5 to 59 fermions held together by a Yukawa potential

N identical fermions move in the three-dimensional continuum at zero total momentum, with H = Σpᵢ²/2m + Σv(rᵢⱼ) over all pairs and v(r) = −exp(−0.2r)/r. Units are ħ = m = 1. They have three spin states. Bound the bottom E of the spectrum when these hold 2 + 2 + 1, 4 + 3 + 3, 8 + 8 + 8 or 20 + 20 + 19 particles.

Bounds are rounded outwards (lower ones down, upper ones up), with each boson energy in the summary rounded up. Gaps come from the printed numbers.

Pairs. At zero total momentum H is the sum over pairs of ap² + v with a = 2/N (Hall–Post), so an even pair is above that operator's lowest even level, and an odd pair above its lowest odd one (0 if there is none). Even pairs outnumber odd ones by at most Σ(column − row) over the Young diagram whose columns are the spin populations.
Stars. H is also half the sum, over each choice of a central particle, of the others moving independently around it in ap² + v with a = 1/(N − 1) (Lévy-Leblond). They must fill its levels by Pauli's rule. Let Fₙ be the sum of the lowest n states; labels such as 1p count the levels within a partial wave. A spin state with n particles then contributes [(N − n)Fₙ + nFₙ₋₁]/2.
Upper bounds come from determinants of oscillator orbitals, the lowest being exp(−r²/2s), filled in the order x, y, z, xx, xy, xz, yy, …. With Q quanta, their internal kinetic energy is (Q + (3/2)(N − 1))/2s, and their potential energy is a sum of Talmi integrals Iₖ, the means of v in the densities r²ᵏ exp(−r²/2s). As v is concave in r², any tangent α + λr² lies above it, and that solvable problem bounds E from the same side (envelope theory).

N = 2 + 2 + 1. At a = 2/5 the even and odd levels are at least −0.4469 and −0.0213. The diagram gives 2, so at least 4 of the 10 pairs are odd, and E ≥ 6 × (−0.4469) + 4 × (−0.0213) ≥ −2.767. At a = 1/4 the lowest states are at or above −0.8142 (1s) and −0.0999 (2s), so E ≥ 3 F₂ + 4 F₁ = 3 × (−0.9141) + 4 × (−0.8142) ≥ −6.000. The determinant has Q = 2 and ⟨H⟩ = 4/s + (23/4)I₀ + (7/2)I₁ + (3/4)I₂. At s = 1.59, I₀, I₁, … ≈ −0.4674, −0.2664, −0.1894, so ⟨H⟩ ≈ 2.516 − 3.762 and E ≤ −1.246. The tangent at r = 3.94 has α ≈ −0.2186 and λ ≈ 0.006647, so E ≤ 10α + 8√(10λ) ≤ −0.123.

N = 4 + 3 + 3. At a = 1/5 the even and odd levels are at least −1.062 and −0.148. The diagram gives −3, so at least 24 of the 45 pairs are odd, and E ≥ 21 × (−1.062) + 24 × (−0.148) ≥ −25.86. At a = 1/9 the lowest states are at or above −2.057 (1s), −0.387 (2s) and −0.384 (1p ×3), so E ≥ 3 F₄ + 9 F₃ + 3 F₂ = 3 × (−3.212) + 9 × (−2.828) + 3 × (−2.444) ≥ −42.42. The determinant has Q = 7 and ⟨H⟩ = 10.25/s + 17I₀ + 21I₁ + 7I₂. At s = 0.582, I₀, I₁, … ≈ −0.86807, −0.52618, −0.39188, so ⟨H⟩ ≈ 17.612 − 28.550 and E ≤ −10.93. The tangent at r = 2.24 has α ≈ −0.4917 and λ ≈ 0.04116, so E ≤ 45α + 20.5√(20λ) ≤ −3.52.

N = 8 + 8 + 8. At a = 1/12 the even and odd levels are at least −2.805 and −0.566. The diagram gives −60, so at least 168 of the 276 pairs are odd, and E ≥ 108 × (−2.805) + 168 × (−0.566) ≥ −398.1. At a = 1/23 the lowest states are at or above −5.553 (1s), −1.248 (2s), −1.246 (1p ×3), −0.461 (3s) and −0.460 (2p ×3), so E ≥ 24 F₈ + 12 F₇ = 24 × (−11.920) + 12 × (−11.460) ≥ −423.6. The determinant has Q = 33 and ⟨H⟩ = 33.75/s + (1035/16)I₀ + (507/4)I₁ + (69/8)I₂ + (207/4)I₃ + (387/16)I₄. At s = 0.21, I₀, I₁, … ≈ −1.555, −0.9789, −0.7502, −0.6203, −0.5344, so ⟨H⟩ ≈ 160.71 − 276.16 and E ≤ −115.4. The tangent at r = 1.49 has α ≈ −0.8215 and λ ≈ 0.1456, so E ≤ 276α + 67.5√(48λ) ≤ −48.2.

N = 20 + 20 + 19. At a = 2/59 the even and odd levels are at least −7.178 and −1.651. The diagram gives −493, so at least 1102 of the 1711 pairs are odd, and E ≥ 609 × (−7.178) + 1102 × (−1.651) ≥ −6191. At a = 1/58 the lowest states are at or above −14.302 (1s), −3.430 (2s), −3.429 (1p ×3), −1.421 (3s), −1.420 (2p ×3), −1.419 (1d ×5), −0.722 (4s, 3p ×3) and −0.721 (2d ×5), so E ≥ 39 F₂₀ + 40 F₁₉ + 9.5 F₁₈ = 39 × (−45.125) + 40 × (−44.404) + 9.5 × (−43.683) ≥ −3952. The determinant has Q = 132 and ⟨H⟩ = 109.5/s + ⟨V⟩. At s = 0.0733, ⟨H⟩ ≈ 1494 − 2689 and E ≤ −1195. The tangent at r = 0.983 has α ≈ −1.336 and λ ≈ 0.5175, so E ≤ 1711α + 219√(118λ) ≤ −574.

Summary. The first bound puts every pair in the even level. The gap is between the best lower bound and the upper one, relative to the size of the lower bound.
N | no Pauli rule | parity | stars | upper bound | gap
2 + 2 + 1 | −4.469 | −2.767 | −6.000 | −1.246 | 55% (parity)
4 + 3 + 3 | −47.79 | −25.86 | −42.42 | −10.93 | 58% (parity)
8 + 8 + 8 | −774.2 | −398.1 | −423.6 | −115.4 | 71% (parity)
20 + 20 + 19 | −12282 | −6191 | −3952 | −1195 | 70% (stars)
Subtracting the energy of a Gaussian state of as many bosons proves that antisymmetry costs at least −2.767 + 3.526 = 0.759 for N = 5, −25.86 + 39.26 = 13.40 for N = 10, −398.1 + 648.9 = 250.8 for N = 24 and −3952 + 10372 = 6420 for N = 59.